H₂⁺ at a bond length of 2 in a trap: finding a lower bound with a short, complete proof

An electron moves around two fixed nuclei on the z axis: A, of charge 1, at z = −1, and B, of charge 1, at z = 1. Its distances are a from A, b from B and r from the origin. A harmonic trap of frequency 0.3 is centred on the origin. E is the ground-state energy. In atomic units, without the constant Coulomb energy between A and B,
  H = −∇²/2 + V, with V = −1/a − 1/b + 9r²/200.
A large variational calculation gives a computed E, which guides the searches but is not used in the proofs. The task is to prove a lower bound without a basis set, and to find an upper bound.

Use the prolate spheroidal coordinates λ = (a + b)/2 and μ = (a − b)/2, and let p = λ² − μ², so that λ ≥ 1, −1 ≤ μ ≤ 1 and V = 9(−1 + λ² + μ²)/200 − 2λ/p. The lowest state is unique and has no nodes, so it is a function of λ and μ that is even in μ. With Δ = ∇²,
  |∇λ|² = (λ² − 1)/p, |∇μ|² = (1 − μ²)/p, ∇λ·∇μ = 0, Δλ = 2λ/p, Δμ = −2μ/p.

The local energy of φ = exp(−S) is
  W = Hφ/φ = V + ΔS/2 − |∇S|²/2.
For any state ψ of this form, integration by parts gives ⟨ψ|H − W|ψ⟩ = ∫|∇ψ − ψ∇φ/φ|²/2 ≥ 0, so E ≥ inf W (Barta's inequality). Here S must be finite inside the region. It may have cusps, but no kink across a surface, which would add a delta function to W. To be checked by hand, the proof must be short, so allow at most 20 terms in the numerator of W minus a constant, as one fraction in λ and μ. Limits are for ε → 0⁺. Proved bounds are rounded outwards.

A beam search adds simple terms to S one at a time, within that limit, with constants sized from the variational calculation. At each step it keeps up to three forms of S, judged by their gap to the computed E and the length of the numerator, and in all it tries about 130. The steps below retrace the start of the winning form, and show in hindsight that all but the last fall short of the final bound. Each new term is compared with others that are picked afterwards, from those that do clearly worse, or from the best few of those that are too long for the search.

Start with S = αλ, for which
  W = −α²(λ² − 1)/(2p) + 9(−1 + λ² + μ²)/200 + (α − 2)λ/p.
A search over simple configurations finds a few that bound inf W from above.
  At λ = 1, μ = 1 − ε (at B), εW tends to C₁ = α/2 − 1, which must not be negative.
  At λ = 1.5, μ = 1 (on the axis, 0.50 from B), W is W₁ = −α²/2 + 6α/5 − 1839/800.
So inf W ≤ W₁ + C₁ = −α²/2 + 17α/10 − 2639/800 = −1483/800 − (10α − 17)²/200. Whatever the coefficients, that is at most −1.85.

Some candidates for a term βf, with all the coefficients optimized (computed):
  f | terms in the numerator | best β | inf W
  ln(3 + λ + μ) + ln(3 + λ − μ) | 24 | 7.9 | −1.39
  μ⁴/λ² | 14 | −0.37 | −1.38
  μ² | 6 | −0.36 | −1.07
The winning form has f = μ², for which Δf = 2(1 − 3μ²)/p, so that S = αλ + βμ² and
  W = β(1 − μ²)/p − α²(λ² − 1)/(2p) + 9(−1 + λ² + μ²)/200 + (α − 2)λ/p − 2βμ²/p − 2β²μ²(1 − μ²)/p.
A search over simple configurations finds one that bounds inf W from above.
  At λ = 1.5, μ = 2/3 (0.83 from B), W is W₁ = −9α²/26 − 32β²/117 + 54α/65 − 12β/65 − 16487/10400.
So inf W ≤ W₁ = −10979/10400 − 9(5α − 6)²/650 − (80β + 27)²/23400. Whatever the coefficients, that is at most −1.055.

Some candidates for a term γf, with all the coefficients optimized (computed):
  f | terms in the numerator | best γ | inf W
  λ² | 7 | 0.088 | −1.019
  μ²/(0.5 + μ²) | 22 | −0.022 | −1.067
  μ²/(1 + λ) | 16 | 0.39 | −1.067
  ln(λ) | 8 | −0.26 | −1.038
The winning form has f = λ², for which Δf = 2(3λ² − 1)/p, so that S = αλ + βμ² + γλ² and
  W = γ(λ² − 1)/p + β(1 − μ²)/p + 9(−1 + λ² + μ²)/200 + (α − 2)λ/p + 2γλ²/p − 2βμ²/p − 2β²μ²(1 − μ²)/p − (α + 2γλ)²(λ² − 1)/(2p).
A search over simple configurations finds a few that bound inf W from above.
  At λ = 1.25, μ = 2/3 (0.58 from B), W is W₁ = −81α²/322 − 405αγ/322 − 640β²/1449 − 2025γ²/1288 + 180α/161 − 48β/161 + 531γ/161 − 225731/103040.
  At λ = 2.5, μ = 0 (in the midplane), W is W₂ = −21α²/50 − 21αγ/5 − 21γ²/2 + 2α/5 + 4β/25 + 71γ/25 − 451/800.
  At λ = 2, μ = 1 (on the axis, 1.0 from B), W is W₃ = −α²/2 − 4αγ − 8γ² + 2α/3 − 2β/3 + 11γ/3 − 173/150.
So inf W ≤ 7W₁/10 + W₂/5 + W₃/10 = −1783α²/5750 − 4877αγ/2300 − 64β²/207 − 7361γ²/1840 + 1603α/1725 − 2099β/8625 + 27974γ/8625 − 3889573/2208000, which is concave. Whatever the coefficients, that is at most −1.0145.

Some candidates for a term δf, with all the coefficients optimized (computed):
  f | terms in the numerator | best δ | inf W
  μ⁶ | 11 | 0.0094 | −1.0114
  μ⁴ | 9 | 0.019 | −1.0067
  ln(3 + λ²) | 15 | 0.025 | −1.0184
  λμ² | 12 | no gain (meaning under about 1% of what is left to gain)
  μ²/(0.5 + μ²) | 27 | −0.020 | −1.0118
The winning form has f = μ⁴, for which Δf = 4(3μ² − 5μ⁴)/p, so that S = αλ + βμ² + γλ² + δμ⁴.
The winning form has one more term, μ⁶, which raises inf W to about −1.0056 (computed). But no short proof is found beyond this step, so stop here.
This step's optimum has α ≈ 1.18, β ≈ −0.359, γ ≈ 0.0886 and δ ≈ 0.0186. To leave room to round the coefficients, aim for E ≥ −1.007. No short proof of that is found, nor of E ≥ −1.0074, so settle for E ≥ −1.008.

Round the coefficients to fractions one at a time, optimizing the rest again. Repeat with larger denominators, and keep the shortest proof found. With S = 1.184λ − 0.362μ² + 0.088λ² + 0.02μ⁴,
  p(V + 1.008) = −2λ + 0.963λ² + 0.045λ⁴ − 0.963μ² − 0.045μ⁴
  pΔS/2 = −0.088 + 1.184λ + 0.264λ² − 0.362 + 1.206μ² − 0.2μ⁴
  p|∇S|²/2 = 0.5(1.184 + 0.176λ)²(λ² − 1) + 0.5(1 − μ²)(0.08μ³ − 0.724μ)²
The variables separate, as p(W + 1.008) = F + G with
  F = 0.612928 − 0.607616λ + 0.54156λ² − 0.208384λ³ + 0.029512λ⁴
  G = −0.362 − 0.019088μ² + 0.075008μ⁴ − 0.06112μ⁶ + 0.0032μ⁸
Numerically, F is lowest near λ = 1.25, at 0.36465, and G near μ = 1.00, at −0.36400. As p > 0, it is enough to prove F ≥ 0.3643 and G ≥ −0.3643.
Clearing the denominators of F,
  N = 250000(F − 0.3643) = 62157 − 151904λ + 135390λ² − 52096λ³ + 7378λ⁴
Put λ = 1 + v, with v ≥ 0. Then
  N = 925 − 7900v + 23370v² − 22584v³ + 7378v⁴
Rounding each coefficient down gives N ≥ 5Q, where
  Q = 185 − 1580v + 4660v² − 4520v³ + 1474v⁴
    Its terms come closest to cancelling near v = 1.3, so try simple squares, including some that are small there, and choose among them by linear programming:
    = 5(8 − 34v + 21v²)²/2 + 25(2 − 9v + 7v²)²/4 + 7v²(4 − 3v)² + 5v + 547v²/4 + 11v³/2 + 9v⁴/4
Clearing the denominators of G,
  M = 250000(0.3643 + G) = 575 − 4772μ² + 18752μ⁴ − 15280μ⁶ + 800μ⁸
Using the symmetry, take 0 ≤ μ ≤ 1. Then
  M = 500(1 − 5μ² + 4μ⁴)² + 4μ²(1 − μ²)(57 + 620μ² + 1800μ⁴) + 75
In the final forms, every term is a product of squares and of factors that are nonnegative in the allowed ranges, so W ≥ −1.008 everywhere, and E ≥ −1.008.

For an upper bound, try ψ = P exp(−S), with S = αλ and P a polynomial. With the parameters optimized (computed), a constant polynomial gives −0.98192. Add up to three more terms, one at a time, for as long as each closes at least 5% of the gap to the computed E and leaves the working short.
For the first of them, eight candidates are tried. The best, and a few of those that do clearly worse, would give:
  μ⁴: −0.99776
  λ: −0.98451
  μ²: −1.00180
  λ²: −0.98466
  λ²μ²: −0.99154
Keep μ².
The other seven are tried for the next term, and are listed in the same way:
  λ²μ²: −1.00209
  λ²: −1.00396
  μ⁴: −1.00186
Keep λ².
The other six are tried for the next term, and are listed in the same way:
  λ²μ²: −1.00451
  λ: −1.00445
  μ⁴: −1.00402
  λ³: −1.00399
Keep λ²μ².

Take S = 30λ/13 and P = 18 + 7μ² + 15λ² + 6λ²μ². By the variational principle E ≤ ⟨WP² + |∇P|²/2⟩/⟨P²⟩, where ⟨X⟩ is the mean of X with weight exp(−2S). Here
  W = V + ΔS/2 − |∇S|²/2 = 450/(169p) − 9/200 + 4λ/(13p) − 450λ²/(169p) + 9λ²/200 + 9μ²/200
  P² = 324 + 540λ² + 252μ² + 225λ⁴ + 426λ²μ² + 49μ⁴ + 180λ⁴μ² + 84λ²μ⁴ + 36λ⁴μ⁴
  |∇P|²/2 = (98(μ² − μ⁴) − 6λ²(75 + 32μ² + 40μ⁴) + 18λ⁴(25 + 24μ²))/p
The volume element is proportional to λ² − μ², with μ from 0 to 1 and λ from 1 to ∞. Every integrand is then a polynomial times exp(−kλ), and the integrals Aₙ of λⁿ exp(−kλ) obey Aₙ = A₀ + nAₙ₋₁/k.
With the exact means, ⟨P²⟩ ≈ 2875.055 and ⟨WP² + |∇P|²/2⟩ ≈ −2888.001, which proves E ≤ −1.00450.

Together, −1.008 ≤ E ≤ −1.00450, a window of 0.0035.